Weighted Anderson clusters for a spin-(½, ½, ½, 5/2) Heisenberg branched chain with four sites and one pendant spin per cell

Each cell n ∈ ℤ has spins aₙ, bₙ, cₙ and dₙ of lengths ½, ½, ½ and 5/2 (ħ = 1), and

H = Σₙ [aₙ·bₙ + aₙ·cₙ + cₙ·aₙ₊₁ + bₙ·dₙ].

Bound the ground-state energy per cell, e, by sharing each coupling among its copies in a finite cluster, equally and then optimally.

Gaps and percentage ranges come from the printed, rounded bounds, and the ranges are rounded outwards (lower ends down, upper ends up).

If the translates of K add up to H, then e is at least K's lowest level. All bounds are verified and rounded outwards. On the consecutive sites a₁, b₁, c₁, d₁, a₂ (written a₁…a₂), equal shares give

K = a₁·b₁ + a₁·c₁ + c₁·a₂ + b₁·d₁.

The sectors of K begin at −1 for total spin ½ (1 multiplet), −2.638 for 3/2 (4), −2.943 for 5/2 (6), −1.518 for 7/2 (4) and 2 for 9/2 (1). So e ≥ −2.943.

On c₁…a₃, equal shares give

K = a₂·b₂ + a₂·c₂ + (1/2) (c₁·a₂ + c₂·a₃) + b₂·d₂.

The lowest sectors of K begin at −2.864 for total spin ½ (20 multiplets), −2.864 for 3/2 (30), −2.864 for 5/2 (32), −2.864 for 7/2 (31) and −2.864 for 9/2 (26). So e ≥ −2.864.

On average the five lowest multiplets have ⟨c₁·a₂⟩ = −0.44 and ⟨c₂·a₃⟩ = −0.50. To first order, moving part of a positive coupling to a copy with a higher mean raises the mean level. Optimizing and rounding gives

K = a₂·b₂ + a₂·c₂ + 0.7 c₁·a₂ + 0.3 c₂·a₃ + b₂·d₂.

The lowest sectors of K begin at −2.8581 for total spin ½, −2.8581 for 3/2, −2.8581 for 5/2, −2.8581 for 7/2 and −2.8581 for 9/2. So e ≥ −2.859. These shares leave d₁ out altogether.

Matrix-product states of bond dimension χ give e ≤ −2.482 (χ = 2), −2.771 (χ = 4), −2.779 (χ = 8) and −2.780 (χ = 16 to 48). For 11 of the 18 clusters tried, picked by their results, the table has the lower bound with equal shares, that level's total spin, and the bound with optimized shares. A gap is the distance to −2.780 as a fraction of |e| ≈ 2.780.

cluster | spins | states | equal shares | total spin | gap | optimized | gap | time
a₁…a₂ | 5 | 96 | −2.943 | 5/2 | 5.9% | −2.943 | 5.9% | 0.02 s
c₁…d₂ | 6 | 576 | −2.899 | degenerate | 4.3% | −2.899 | 4.3% | 0.01 s
a₁…c₂ | 7 | 384 | −2.917 | 3/2 | 4.9% | −2.898 | 4.2% | 0.04 s
b₁…d₂ | 7 | 1152 | −2.924 | degenerate | 5.2% | −2.899 | 4.3% | 0.03 s
c₁…a₃ | 7 | 1152 | −2.864 | degenerate | 3.0% | −2.859 | 2.8% | 0.03 s
d₁…b₃ | 7 | 1152 | −3.066 | degenerate | 10% | −2.941 | 5.8% | 0.03 s
a₁…d₂ | 8 | 2304 | −2.871 | 4 | 3.3% | −2.857 | 2.8% | 0.2 s
a₁…a₃ | 9 | 4608 | −2.883 | 9/2 | 3.7% | −2.822 | 1.5% | 0.3 s
c₁…d₃ | 10 | 27648 | −2.849 | degenerate | 2.5% | −2.826 | 1.7% | 2 s
a₁…b₃ | 10 | 9216 | −2.945 | 4 | 5.9% | −2.822 | 1.5% | 0.9 s
a₁…c₃ | 11 | 18432 | −2.865 | 7/2 | 3.1% | −2.816 | 1.3% | 2 s

So −2.816 ≤ e ≤ −2.780. The lower bound comes from the row a₁…c₃, whose shares are listed below. The cluster d₁…b₃, which cuts c₁·a₂, b₁·d₁ on the left and a₃·c₃, b₃·d₃ on the right, leaves an optimized gap of 0.161, which is 2.0 times the 0.079 of c₁…a₃, which cuts a₁·c₁, b₁·d₁ on the left and a₃·b₃, a₃·c₃ on the right. On a₁…d₂ optimizing gains 0.014. With the rest kept equal, reweighting aₙ·bₙ alone recovers 49% of the unrounded gain; aₙ·cₙ alone, 0.2%; bₙ·dₙ alone, 14% (separate gains need not add up).

On a₁…c₃, the rounded shares below, listed from left to right, prove e ≥ −2.816. At the optimum, some state of the lowest level gives all copies of a term one mean. The means are uncertified.

term | copies' means at equal shares | new shares | common mean at the optimum | trial state
aₙ·bₙ | −0.22, −0.18, −0.39 | 0.03, 0.95, 0.02 | −0.227 | −0.228
aₙ·cₙ | −0.47, −0.37, −0.39 | 0.22, 0.69, 0.09 | −0.426 | −0.422
cₙ·aₙ₊₁ | −0.48, −0.44 | 0.68, 0.32 | −0.456 | −0.422
bₙ·dₙ | −1.72, −1.73 | 0.02, 0.98 | −1.706 | −1.709

The classical energy is −2, so fluctuations deepen it by 39.0 to 40.8%. Linear spin-wave theory gives −2.7366, above [−2.816, −2.780].

With coupling J on bₙ·dₙ, the cluster c₁…a₃ has these rounded best shares. The upper bounds use χ ≤ 16.

J | equal-share bound | shares of cₙ·aₙ₊₁ | e ≥ | e ≤
0.25 | −1.637 | 0.75, 0.25 | −1.612 | −1.539
0.5 | −2.027 | 0.75, 0.25 | −2.015 | −1.939
1.5 | −3.724 | 0.7, 0.3 | −3.719 | −3.640
2 | −4.590 | 0.7, 0.3 | −4.586 | −4.507